The ground-state spin of Fe₈ as a sulfide-bridged doubly bridged double cubane

All 8 sites are Fe³⁺ (s = 5/2). H = Σ J Sᵢ·Sⱼ over 14 bonds (model values, cm⁻¹):
J = 250 on 1–2, 1–3, 1–4, 2–3, 2–4, 5–7, 5–8, 6–7, 6–8, 7–8
J = 200 on 3–4, 3–6, 4–5, 5–6
Without diagonalizing, which total spin from 0 to 20 has the least energy E(S)? M is the total Sᶻ.

Bounds, including those in the coupled state's steps, are rounded outwards (lower ones down, upper ones up) unless marked “about”. Differences and the percentage come from the printed bounds.

Lieb–Mattis fails on the loop 1–2–3–1, with its 3 antiferromagnetic bonds. A best collinear state turns 3, 4, 7, 8 down and frustrates 1–2, 3–4, 5–6, 7–8, for an energy −20625 + 2×5625 = −9375 and |M| = 0.

S(A) sums the spins on the sites A, and a ⊗ b → c gives the sizes of two spins and of their sum. In a coupled state Sᵢ acts as gᵢS(A) (projection theorem), with g = 1 at first. Joining A to B adds the energy K times the product S(A)·S(B), where K = Σ J gᵢgⱼ over the bonds between them:
  Align S(1,2,6) to 15/2: g = 1/3, inner bonds 250×6.25 = 1562.5.
  Align S(4,7,8) to 15/2: g = 1/3, inner bonds 250×6.25 = 1562.5.
  S(4,7,8) with S₅, 15/2 ⊗ 5/2 → 5: product (30 − 63.75 − 8.75)/2 = −21.25, K = 200×(1/3) + 2×250×(1/3) = 700/3, energy −14875/3; g scales by (63.75 − 21.25)/30 = 17/12 and −5/12.
  S(1,2,6) with S(4,5,7,8), 15/2 ⊗ 5 → 5/2: product (8.75 − 63.75 − 30)/2 = −42.5, K = 4×250×(1/3)×(17/36) + 200×(−5/12)×(1/3) = 3500/27, energy < −5509; g scales by (63.75 − 42.5)/8.75 = 17/7 and −10/7.
  S(1,2,4…8) with S₃, 5/2 ⊗ 5/2 → 0: product (0 − 8.75 − 8.75)/2 = −8.75, K = 2×250×(17/21) + 200×(−85/126) + 200×(17/21) = 27200/63, energy −34000/9.
So min E ≤ 2×1562.5 − 14875/3 − 5509 − 34000/9 < −11120, with S = 0. A matrix-product state certifies E(0) ≤ −11448. Any sector with a lower bound above that is out.

Split H − 500M into solvable pieces, whose minima add up to a lower bound. M′ is a piece's own M:
  −50 S₃·S₄ is least at 5/2 ⊗ 5/2 → 5: 50×(−6.25) = −312.5; likewise S₅·S₆
  200 S₃·S₆ is least at 5/2 ⊗ 5/2 → 0: 200×(−8.75) = −1750; likewise S₄·S₅
  125 S(1,2,3,4)² − 500M′ is least at spin 1: 125×2 − 500×1 = −250; likewise S(5,6,7,8)²
Bonds in several pieces get their full J: 250 − 50 = 200 on 3–4 (and bonds equivalent by symmetry). The pieces' fields total 500 on every site. Subtract the squares' s(s+1) terms, 8750. The sum is −2×312.5 − 2×1750 − 2×250 − 8750 = −13375, so at M = S, E(S) ≥ −13375 + 500S. That reaches −11448 at S ≈ 3.85, and excludes S ≥ 4.

A moment bound minimizes ⟨H⟩ requiring only ⟨O†O⟩ ≥ 0 for spin polynomials O of a given degree (at degree 3, scalars and vectors on connected sites), and that S² acts as S(S+1) in the moments used. Optimality adds two facts about a sector's lowest state: ⟨[H, Sᵢ·Sⱼ×Sₖ]⟩ = 0, and ⟨[O, [H, O]]⟩ ≥ 0 for O = Σ c Sᵢ·Sⱼ. Certified bounds on E(S) (costs are for S = 0), with a dash where one wasn't run:
S | multiplets | degree 1 (7 moments, <0.1 s) ≥ | degree 2 (67, <0.1 s) ≥ | + optimality (67, <0.1 s) ≥ | + degree 3 (278, 0.7 s) ≥ | trial ≤
0 | 2666 | −13126 | −11506 | −11500 | −11478 | −11448
1 | 7700 | −13000 | −11381 | −11376 | −11349 | −11337
2 | 11,900 | −12747 | −11130 | – | – | –
3 | 14,875 | −12360 | −10749 | – | – | –
4 | 16,429 | −11836 | −10230 | – | – | –
The spins not listed are already excluded.

Degree 1 removes none; degree 2 removes S = 1, 2 and 3. E(0) is enclosed to 30 cm⁻¹ (0.26% of 11448). So the ground state has S = 0, as the collinear state suggests. The lowest level of another spin lies between −11349 + 11448 = 99 and −11337 + 11478 = 141 cm⁻¹ higher. In H − hM, no higher spin crosses before h = 99 cm⁻¹, about 106 T at g = 2 (0.9337 cm⁻¹ per tesla).

Uncertified, symmetrized ⟨Sᵢ·Sⱼ⟩ at S = 0 in the last relaxation (trial state in brackets), for one bond of each symmetry class: 4.44 (6.25) on 1–2, −6.63 (−7.11) on 1–3, 5.62 (5.77) on 3–4, −6.74 (−6.64) on 3–6.